N-representability conditions along a potential curve: starting from one C–O σ bond and one C–S π bond of the cation O[C+]=S

We compare three geometries.
A. The cation CHOS⁺ (SMILES O[C+]=S). Bond lengths in Å: O–C 1.22; C–S 1.51.
B. The cation CHOS⁺, with its O–C bond stretched from 1.22 to 1.35 Å. Bond lengths in Å: C–S 1.51.
C. The cation CHOS⁺, with its O–C bond stretched from 1.22 to 1.85 Å. Bond lengths in Å: C–S 1.51.

We keep 4 electrons in 4 atom-centred combinations of RHF/6-31G* orbitals, and freeze the other 26. They are 1 = sp(O→C), 2 = sp(C→O), 3 = p(C), 4 = p(S). At C, 1 = p(O→C).

H = Σ h_pq E_pq + ½ Σ (pq|rs)(E_pq E_rs − δ_qr E_ps), where E_pq = a_p†a_q + b_p†b_q, and a and b annihilate up and down electrons. Our bounds are for this finite model, defined by these rounded integrals, with h_pq = h_qp, (pq|rs) = (qp|rs) = (rs|pq) and all others zero. Repulsion integrals under 2 were replaced by their mean field. All energies are in millihartree. H leaves out the nuclear repulsion and the frozen electrons' energy, which change with the geometry, so only the gaps can be compared between geometries. Each integral is given at A/B/C.
h11 = −2521/−2309/−1651, h22 = −2194/−2193/−2070, h33 = −1991/−1967/−1873, h44 = −1531/−1530/−1520, h12 = −751/−576/−203, h13 = −23/−19/−6, h14 = −9/−10/−1, h23 = 15/13/−1, h24 = −20/−18/−3, h34 = −114/−116/−122
(11|11) = 1145/1077/854, (11|22) = 626/574/391, (11|33) = 460/418/296, (11|44) = 225/210/167, (22|22) = 822/820/737, (22|33) = 620/615/582, (22|44) = 273/270/263, (33|33) = 625/628/632, (33|44) = 309/308/307, (44|44) = 490/494/503
(12|12) = 20/18/9, (13|13) = 5/3/0, (14|14) = 3/2/0, (23|23) = 70/69/69, (24|24) = 2/2/3, (34|34) = 7/7/6
(11|12) = 4/−4/−23, (11|13) = 0/−2/−2, (11|14) = 7/6/0, (11|23) = 10/9/8, (11|24) = −3/−2/0, (11|34) = −31/−24/−7, (22|12) = 43/35/6, (22|14) = 2/2/0, (22|23) = 4/5/3, (22|24) = −3/−2/0, (22|34) = −18/−17/−15, (33|12) = 9/6/−2, (33|14) = 0/2/0, (33|23) = 5/7/8, (33|24) = −2/0/0, (33|34) = −3/−2/−2, (44|12) = −2/−2/0, (44|13) = −2/0/0, (44|23) = 4/3/0, (44|34) = 10/9/6
(13|14) = −3/−2/0, (13|23) = −2/0/2, (14|23) = 3/2/0, (23|24) = −8/−8/−10

We want one set of conditions that bounds the energy E of the lowest singlet well at all three geometries. Which are needed where? The variational 2-RDM (two-electron reduced density matrix) lower bound, or bootstrap, is a semidefinite program. Its unknowns are the one- and two-body moments (expectation values), and it minimizes ⟨H⟩ under conditions that the true state meets. The moments that it finds, the minimizer, need not be those of any state. They can be taken real, and averaged over spin rotations. We start with the sum rules ⟨N⟩ = 4, ⟨E_pq N⟩ = 4⟨E_pq⟩ and ⟨S²⟩ = 0, and with ⟨O†O⟩ ≥ 0 for every O that removes two electrons (the P condition), adds two (Q) or moves one (G). At each step we try further conditions, going on to larger ones, up to a limit, if none gains much. We shortlist them by their results, and from that list keep the cheapest that lowers the largest gap at least nine tenths as much as the best.

For orbital 1, say, α1 = a1†a1, β1 = b1†b1, α1′ = 1 − α1, n1 = E11, q1 = n1 − 1, S1 is its spin, and s1 projects on single occupation. Numbers are computed in floating point unless they are called proved. Proved bounds are rounded outwards. Unproved energies and gains can be off by 1 in their last digit, as we round them so that they add up. Working uses the printed numbers, an expectation value given without working uses the unrounded moments, and a 0 may be a small number rounded.

The upper bounds come from trial states. Their main configurations are given as the number of electrons in each orbital, with their weights rounded down.
At A, the lowest singlet eigenvector is at −7282.091, with 1111 33.4%, 2011 21.4%, 1102 15.6%, 2002 9.2%, 0211 7.7%, 1120 4.2%.
At B, the lowest singlet eigenvector is at −6796.095, with 1111 36.3%, 2011 19.5%, 1102 15.5%, 0211 8.4%, 2002 7.4%, 1120 4.5%.
At C, the lowest singlet eigenvector is at −5594.183, with 1111 46.6%, 1102 16.6%, 0211 12.9%, 2011 7.0%, 0202 6.7%, 1120 5.5%.

Step 1. P, Q and G leave gaps of 1.138, 1.586 and 3.628.

We look at A. We show a few of the moments, rounded, in units of 10⁻⁵. We mostly pick ones that differ a lot from the trial state's, or that a test below depends on.
moment | meaning | trial state | minimizer
S1·S2 | spin correlation of sp(O→C) and sp(C→O) | −40003 | −40259
S1·S3 | spin correlation of sp(O→C) and p(C) | −963 | −1538
S1·S4 | spin correlation of sp(O→C) and p(S) | 901 | 1513
S2·S3 | spin correlation of sp(C→O) and p(C) | 915 | 1525
S3·S4 | spin correlation of p(C) and p(S) | −47026 | −47214
E31E41 | electrons from sp(O→C) to p(C) and from sp(O→C) to p(S) | 341 | 1540
E32E42 | electrons from sp(C→O) to p(C) and from sp(C→O) to p(S) | 98 | 1386
Against the trial state, the minimizer changes the terms of H that move no electrons by −2.07. Among the others, it saves most on moving two electrons from sp(C→O) to p(C) and p(S) (−0.21), then two electrons from sp(O→C) to p(C) and p(S) (−0.07).

To find the numbered tests, we scan thousands of simple inequalities at the minimizer, and pick a few that it breaks, favouring short ones with a large estimated gain.

Erdahl's T2 condition is ⟨O†O + OO†⟩ ≥ 0 for any sum O of products of a creator followed by two annihilators. The three-body terms cancel.
(1) This tests the amplitude for moving an electron from sp(C→O) to p(S) with the T2 operators u = b3†a3a4, v = b1†a1a2 and w = b2†a2a4, writing (u,v) for ⟨u†v + vu†⟩.
(u,u) = ⟨α3β3′α4 + α3′β3α4′⟩ = ⟨β3 − α3β3 + α3α4 − β3α4⟩ = 39651 − 8167 + 11 − 31487 = 8
(v,v) = ⟨α1β1′α2 + α1′β1α2′⟩ = ⟨β1 − α1β1 + α1α2 − β1α2⟩ = 60573 − 33717 + 25 − 26864 = 17
(w,w) = ⟨α2β2′α4 + α2′β2α4′⟩ = ⟨β2 − α2β2 + α2α4 − β2α4⟩ = 39441 − 12583 + 23594 − 24630 = 25822
(u,v) = 0
(u,w) = ⟨−a2†b3†b2a3⟩ = 1017
(v,w) = ⟨a4†b1†b2a1⟩ = 581
For O = 20u + 10v − w, (O,O) = 400(8) + 100(17) + 25822 + 400(0) − 40(1017) − 20(581) = −21578, which is impossible. The trial state gives 6620. Mixing in 21578/28198 ≈ 77% of the trial state would repair it, so alone it can close at most that much of the gap.

We look at B. The unit is now 10⁻⁴.
moment | meaning | trial state | minimizer
S1·S3 | spin correlation of sp(O→C) and p(C) | −141 | −220
S1·S4 | spin correlation of sp(O→C) and p(S) | 130 | 216
S2·S3 | spin correlation of sp(C→O) and p(C) | 132 | 218
S3·S4 | spin correlation of p(C) and p(S) | −4822 | −4852
E32E42 | electrons from sp(C→O) to p(C) and from sp(C→O) to p(S) | 18 | 250
Against the trial state, the minimizer changes the terms of H that move no electrons by −3.08. Among the others, it saves most on moving two electrons from sp(C→O) to p(C) and p(S) (−0.37).

(2) This tests the amplitude for moving two electrons from sp(O→C) and p(C) to sp(C→O) and p(S) with the T2 operators u = b3†a3a4, v = b1†a1a4 and w = b2†a1a3.
(u,u) = ⟨α3β3′α4 + α3′β3α4′⟩ = ⟨β3 − α3β3 + α3α4 − β3α4⟩ = 4056 − 819 + 2 − 3237 = 2
(v,v) = ⟨α1β1′α4 + α1′β1α4′⟩ = ⟨β1 − α1β1 + α1α4 − β1α4⟩ = 5807 − 2958 + 3479 − 3335 = 2993
(w,w) = ⟨α1β2′α3 + α1′β2α3′⟩ = ⟨β2 − α1β2 + α1α3 − β2α3⟩ = 4195 − 2849 + 2324 − 1584 = 2086
(u,v) = ⟨−a1†b3†b1a3⟩ = −147
(u,w) = ⟨a4†b2†b3a1⟩ = 82
(v,w) = ⟨−a4†b2†b1a3⟩ = −2360
For O = 8u + v + w, (O,O) = 64(2) + 2993 + 2086 + 16(−147) + 16(82) + 2(−2360) = −553, which is impossible. The trial state gives 118. So alone it can close at most 553/671 ≈ 82% of the gap.

We look at C.
moment | meaning | trial state | minimizer
S1·S2 | spin correlation of p(O→C) and sp(C→O) | −5116 | −5213
S2·S3 | spin correlation of sp(C→O) and p(C) | 394 | 452
S3·S4 | spin correlation of p(C) and p(S) | −4944 | −5071
E31E41 | electrons from p(O→C) to p(C) and from p(O→C) to p(S) | 68 | 393
E32E42 | electrons from sp(C→O) to p(C) and from sp(C→O) to p(S) | 100 | 388
Against the trial state, the minimizer changes the terms of H that move no electrons by −5.78. Among the others, it saves most on moving two electrons from sp(C→O) to p(C) and p(S) (−0.58).

(3) This tests the spins and occupations of p(O→C), sp(C→O) and p(C) with the T2 operators u = b2†a1a2, v = b1†a3a4 and w = b3†a1a3.
(u,u) = ⟨α1α2β2′ + α1′α2′β2⟩ = ⟨β2 + α1α2 − α1β2 − α2β2⟩ = 5543 + 4 − 3479 − 2066 = 2
(v,v) = ⟨β1′α3α4 + β1α3′α4′⟩ = ⟨β1 − β1α3 − β1α4 + α3α4⟩ = 4460 − 2075 − 2384 + 1 = 2
(w,w) = ⟨α1α3β3′ + α1′α3′β3⟩ = ⟨β3 + α1α3 − α1β3 − α3β3⟩ = 4135 + 1773 − 2075 − 754 = 3079
(u,v) = 0
(u,w) = ⟨−a2†b3†b2a3⟩ = 301
(v,w) = ⟨a4†b3†b1a1⟩ = 196
For O = 10u + 5v − w, (O,O) = 100(2) + 25(2) + 3079 + 100(0) − 20(301) − 10(196) = −4651, which is impossible. The trial state gives 1141. So alone it can close at most 4651/5792 ≈ 80% of the gap.

T1 is like T2, but for products of three annihilators. T2′ extends T2 by letting each of its two squares add its own single annihilators, on any of the same orbitals, to O. Braces limit O to some orbitals. Three sets in braces give the orbitals for each of O's three factors. Doublet or quartet limits O to that spin. We can ask that a few orbitals have a positive reduced density matrix, with only the electron numbers and spins that the other orbitals can complete. Its higher moments are new unknowns, shared with any other condition on those orbitals.
A condition's cost is its number of Lagrange multipliers: one for an equation or inequality, and r(r + 1)/2 for each spin block with r rows, which makes 424 for P, Q and G. Its gain is the rise in the bound when we add it and solve again.
To search for good orbitals for a type of condition, we estimate the gains of many choices at one geometry, solve with up to three of the most promising, and list the best at that geometry. Other candidates may just take the orbitals of a numbered test. In all we solve with 18 conditions, and list 11.
condition | cost | gain at A | gain at B | gain at C | largest gap
(1) alone | 1 | 0.344 | 0.546 | 0.400 | 3.228
(2) alone | 1 | 0.300 | 0.545 | 0.686 | 2.942
(3) alone | 1 | 0.000 | 0.043 | 1.176 | 2.452
(2) with any coefficients | 6 | 0.370 | 0.603 | 0.973 | 2.655
(3) with any coefficients | 6 | 0.062 | 0.197 | 1.257 | 2.371
density matrix of {1,2} | 15 | 0.000 | 0.000 | 0.000 | 3.628
quartet T2 on {3,4}†{1,4}{3,4} | 21 | 0.369 | 0.553 | 0.996 | 2.632
T1 on {3}{1,2}{3,4} | 24 | 0.577 | 0.864 | 1.702 | 1.926
T2′ on {3}†{1}{2} | 37 | 0.147 | 0.291 | 0.673 | 2.955
T2′ on {2}†{3}{4} | 37 | 0.116 | 0.241 | 0.700 | 2.928
T1 on {2,3,4} | 37 | 0.395 | 0.657 | 1.676 | 1.952
We keep T1 on {3}{1,2}{3,4}, and the gaps become 0.561, 0.722 and 1.926.

Step 2. The largest gap is at C.
moment | meaning | trial state | minimizer
q1 | excess electrons in p(O→C) | −1094 | −1136
q1q2 | excess electrons in p(O→C) times excess electrons in sp(C→O) | −3093 | −3099
q1q3 | excess electrons in p(O→C) times excess electrons in p(C) | 473 | 586
q2q4 | excess electrons in sp(C→O) times excess electrons in p(S) | 474 | 588
E32² | a pair from sp(C→O) to p(C) | −113 | −283

(4) X = −q1 − q2, or 2 less the electrons in p(O→C) and sp(C→O), takes integer values, so X² ≥ X.
⟨X⟩ = ⟨−q1 − q2⟩ = −(−1136) − 1099 = 37
⟨X²⟩ = ⟨2 − s1 − s2 + 2 q1q2⟩ = 20000 − 6897 − 6892 + 2(−3099) = 13
⟨½X(X − 1)⟩ = ½(13) − ½(37) = −12, which is impossible. The trial state gives 12.6.

(5) This tests the amplitude for moving two electrons from p(O→C) and p(C) to sp(C→O) and p(S) with the T2 operators u = b1†a3a4, v = b4†a1a3 and w = b4†a2a4.
(u,u) = ⟨β1′α3α4 + β1α3′α4′⟩ = ⟨β1 − β1α3 − β1α4 + α3α4⟩ = 4432 − 2062 − 2395 + 27 = 2
(v,v) = ⟨α1α3β4′ + α1′α3′β4⟩ = ⟨β4 + α1α3 − α1β4 − α3β4⟩ = 5897 + 1785 − 2395 − 3321 = 1966
(w,w) = ⟨α2α4β4′ + α2′α4′β4⟩ = ⟨β4 + α2α4 − α2β4 − α4β4⟩ = 5897 + 3232 − 3509 − 2568 = 3052
(u,v) = ⟨a4†b4†b1a1⟩ = −46
(u,w) = ⟨−a3†b4†b1a2⟩ = −184
(v,w) = ⟨a2†a4†a3a1⟩ = 2199
For O = 7u − v + w, (O,O) = 49(2) + 1966 + 3052 − 14(−46) + 14(−184) − 2(2199) = −1214, which is impossible. The trial state gives 317. So alone it can close at most 1214/1531 ≈ 79% of the gap.

We solve with 13 conditions, and list 9.
condition | cost | gain at A | gain at B | gain at C | largest gap
(5) alone | 1 | 0.000 | 0.000 | 0.509 | 1.417
quartet T2 on {3,4}†{1}{2} | 3 | 0.000 | 0.000 | 0.009 | 1.917
(4) for every choice of orbitals | 6 | 0.000 | 0.000 | 0.070 | 1.856
density matrix of {1,2} | 15 | 0.000 | 0.000 | 0.076 | 1.850
density matrix of {3,4} | 15 | 0.000 | 0.000 | 0.101 | 1.825
quartet T2 on {1}†{1,3,4}{2,3,4} | 21 | 0.001 | 0.000 | 0.048 | 1.878
(5) for every choice of orbitals | 24 | 0.006 | 0.021 | 0.560 | 1.366
T1 on {2,3,4} | 37 | 0.137 | 0.183 | 0.865 | 1.061
T1 on {1,2,3} | 37 | 0.174 | 0.250 | 0.927 | 0.999
We keep T1 on {1,2,3}, and the gaps become 0.387, 0.472 and 0.999.

Step 3. The largest gap is at C.
moment | meaning | trial state | minimizer
q2q3 | excess electrons in sp(C→O) times excess electrons in p(C) | −489 | −577
q2q4 | excess electrons in sp(C→O) times excess electrons in p(S) | 474 | 558
E32 | an electron from sp(C→O) to p(C) | −219 | −244
E32² | a pair from sp(C→O) to p(C) | −113 | −207
E31E42 | electrons from p(O→C) to p(C) and from sp(C→O) to p(S) | 192 | 392

(6) This tests the amplitude for moving two electrons from p(O→C) and sp(C→O) to p(C) and p(S) with the T2 operators u = b4†a1a2, v = b2†a1a4 and w = b2†a2a3.
(u,u) = ⟨α1α2β4′ + α1′α2′β4⟩ = ⟨β4 + α1α2 − α1β4 − α2β4⟩ = 5874 + 25 − 2390 − 3507 = 2
(v,v) = ⟨α1β2′α4 + α1′β2α4′⟩ = ⟨β2 − α1β2 + α1α4 − β2α4⟩ = 5556 − 3432 + 2651 − 3507 = 1268
(w,w) = ⟨α2β2′α3 + α2′β2α3′⟩ = ⟨β2 − α2β2 + α2α3 − β2α3⟩ = 5556 − 2111 + 2329 − 2061 = 3713
(u,v) = ⟨−a4†b4†b2a2⟩ = 54
(u,w) = ⟨a3†b4†b2a1⟩ = 174
(v,w) = ⟨a1†a4†a3a2⟩ = 1887
For O = 14u + v − w, (O,O) = 196(2) + 1268 + 3713 + 28(54) − 28(174) − 2(1887) = −1761, which is impossible. The trial state gives 602.

We solve with 23 conditions, and list 11.
condition | cost | gain at A | gain at B | gain at C | largest gap
(6) with any coefficients | 6 | 0.000 | 0.000 | 0.135 | 0.864
density matrix of {1,2} | 15 | 0.000 | 0.000 | 0.000 | 0.999
(6) for every choice of orbitals | 24 | 0.000 | 0.000 | 0.144 | 0.855
T1 on {2,3,4} | 37 | 0.113 | 0.086 | 0.040 | 0.959
T1 on {1,3,4} | 37 | 0.038 | 0.018 | 0.105 | 0.894
T2 on {3,4}†{1,2}{1,2} | 39 | 0.000 | 0.000 | 0.164 | 0.835
density matrix of {1,2,3} | 78 | 0.327 | 0.385 | 0.634 | 0.365
T2′ on {1,2} | 81 | 0.000 | 0.000 | 0.000 | 0.999
quartet T2 on {2,3,4}†{1,3,4}{2,3,4} | 171 | 0.370 | 0.435 | 0.614 | 0.385
T2′ on {1,3,4}†{1,2}{1,2} | 216 | 0.039 | 0.056 | 0.201 | 0.798
all of T1 | 220 | 0.377 | 0.453 | 0.799 | 0.200
We keep all of T1, and the gaps become 0.010, 0.019 and 0.200.

The non-parallelity error, the largest gap less the smallest, has gone from 2.490 to 0.190. For comparison, P, Q and G would leave 0.000, 0.000 and 0.039 with all of T2′ at a cost of 2928.

For the conditions that we kept, the Lagrange multipliers write H as a constant plus terms with nonnegative expectation values (a sum-of-squares certificate, too long to print). Rounding them and the trial states, checking in exact arithmetic and rounding the result outwards proves −7282.102 ≤ E(A) ≤ −7282.091, −6796.115 ≤ E(B) ≤ −6796.095 and −5594.383 ≤ E(C) ≤ −5594.182.
Evaluating the certificate in the trial state shows where the remaining gap at C is, rounded so as to add up: 0.028 in P, 0.087 in Q, 0.081 in G and 0.004 in all of T1. The other conditions have under 0.001 each.